⁶¹Ni in the p3/2–f5/2–p1/2–g9/2 shell model with a Gaussian force, spin 1/2

⁶¹Ni is modelled as five neutrons outside an inert ⁵⁶Ni core, in the finite basis of the orbits 1p3/2, 0f5/2, 1p1/2 and 0g9/2 at ε = 0, 0.8, 1.1 and 3.5 MeV. They interact only through the force v exp(−r₁₂²/(0.8 b)²), for oscillator orbitals of length b, with v = −40 MeV in spin singlets and 8 MeV in triplets. Bound E, the lowest of the 103 levels with spin I = 1/2 and either parity.

Bounds are rounded outwards (lower ones down, upper ones up). Gaps come from the printed numbers, and each set of other percentages is rounded to sum to 100%, counting any unlisted rest.

Some diagonal elements of the interaction V, in MeV:
p3/2–p3/2, J = 0, 2: −1.52, −0.36
p3/2–f5/2, J = 1…4: 0.20, −0.05, 0.01, −0.56
p3/2–p1/2, J = 1, 2: 0.15, −0.87
f5/2–f5/2, J = 0, 2, 4: −1.25, −0.37, −0.13
f5/2–p1/2, J = 2, 3: −0.49, 0.06
p1/2–p1/2, J = 0: −0.69
Between J = 0 pairs in p3/2, f5/2, p1/2, g9/2, V ≈ [−1.52, −0.61, −1.18, −0.73; −0.61, −1.25, −0.39, −1.53; −1.18, −0.39, −0.69, −0.55; −0.73, −1.53, −0.55, −1.48].

Average over all determinants of (p3/2)⁴ (f5/2)¹. Pair counts times means of the unrounded V are 6·(−0.555) for p3/2–p3/2 and 4·(−0.191) for p3/2–f5/2. With Σε = 0.8, this centroid, taken without regard to spin, is −3.29.

H is the sum over 10 pairs of V + (ε₁ + ε₂)/4, whose lowest eigenvalues are at least −3.190 (J = 0⁺), −1.490 (J = 2⁺), −0.965 (J = 0⁺) and −0.474 (J = 4⁺). So E ≥ 10·(−3.190) ≥ −31.90. By Sasaki's bound one pair state holds at most (5 − 1)/2 = 2 pairs, so filling the multiplets gives E ≥ 2·(−3.190) + 8·(−1.490) ≥ −18.30.

Minimizing ⟨H⟩ over two-body density matrices that obey necessary conditions gives a lower bound. Coupled to good angular momentum, the matrix has 65 entries, with ⟨I²⟩ = 3/4. D, Q and G require ⟨O†O⟩ ≥ 0 for O = aa, a†a† and a†a, and T1 and T2 require ⟨O†O + OO†⟩ ≥ 0 for a†a†a† and a†a†a, in blocks labelled by the rank and parity of O. Where a row's optimum clearly violates a block not yet imposed, one is named.
conditions | blocks, largest size | E ≥ | gap | violated eigenvalue | time
D | 13, 6 | −24.30 | 1380% | G(1⁺): −1.6 | 20 ms
DQ | 26, 6 | −24.27 | 1377% | G(1⁺): −1.5 | 50 ms
DG | 29, 9 | −5.99 | 90% | Q(0⁺): −0.21 | 60 ms
DQG | 42, 9 | −5.92 | 85% | T2(3/2⁻): −0.035 | 80 ms
+T1 | 63, 16 | −5.91 | 85% | T2(3/2⁻): −0.030 | 0.2 s
+T2 | 88, 50 | −5.83 | 79% | – | 0.9 s
From above, diagonalization in the better parity sector (1,164 states, 50 ms) gives −4.71. So −5.83 ≤ E ≤ −4.71 MeV, with the lower bound from the +T2 row, whose own certificate isn't printed. Gaps to that upper bound are shares of 1.42 MeV, the trial state's gain below the centroid.

In the trial state, the DQG certificate's squares make up its gap of 1.21 MeV (G 98%, D 2%, Q under 1%). Of its 16 G blocks, these matter most. Listed, from unrounded values, are the lowest eigenvalue at the DQ optimum, the MeV lost if the block is dropped, its squares' value in the trial state, and the main transitions in its leading square.
block | eigenvalue | loss | value | transitions
(1⁺) | −1.50 | 4.9 | 0.62 | 65% g9/2→g9/2, 15% f5/2→f5/2, 8% p3/2→p3/2
(3⁺) | −1.50 | 0.16 | 0.14 | 96% g9/2→g9/2
(2⁻) | −0.30 | 0.047 | 0.01 | 90% g9/2→f5/2, 10% f5/2→g9/2
(3⁻) | −0.23 | 0.030 | 0.02 | 50% g9/2→p3/2, 44% g9/2→f5/2, 5% f5/2→g9/2
(2⁺) | −1.49 | 0.028 | 0.33 | 46% p1/2→p3/2, 18% f5/2→p1/2, 14% p3/2→p1/2
(4⁻) | −0.23 | 0.025 | 0.04 | 33% g9/2→p3/2, 31% g9/2→p1/2, 30% g9/2→f5/2

The orbits' occupations (uncertified), and the number of pairs in the fullest J = 0 state:
optimum | p3/2 | f5/2 | p1/2 | g9/2 | pairs
DQ | 2.00 | 1.21 | 0.99 | 0.80 | 7.92
DQG | 3.16 | 0.85 | 0.81 | 0.17 | 1.56
+T1 | 3.15 | 0.88 | 0.80 | 0.17 | 1.57
+T2 | 3.14 | 0.88 | 0.82 | 0.16 | 1.57
diagonalization | 3.66 | 0.29 | 0.99 | 0.06 | 1.08

With ⟨H⟩ ≤ −4.71 added, the last rung proves that the lowest state has, on average, 1.52 to 3.93 nucleons in p3/2, 0.03 to 2.67 in f5/2, 0.00 to 1.88 in p1/2 and 0.00 to 0.89 in g9/2. So p3/2 holds at least 0.07 fewer than the 4 of simple filling.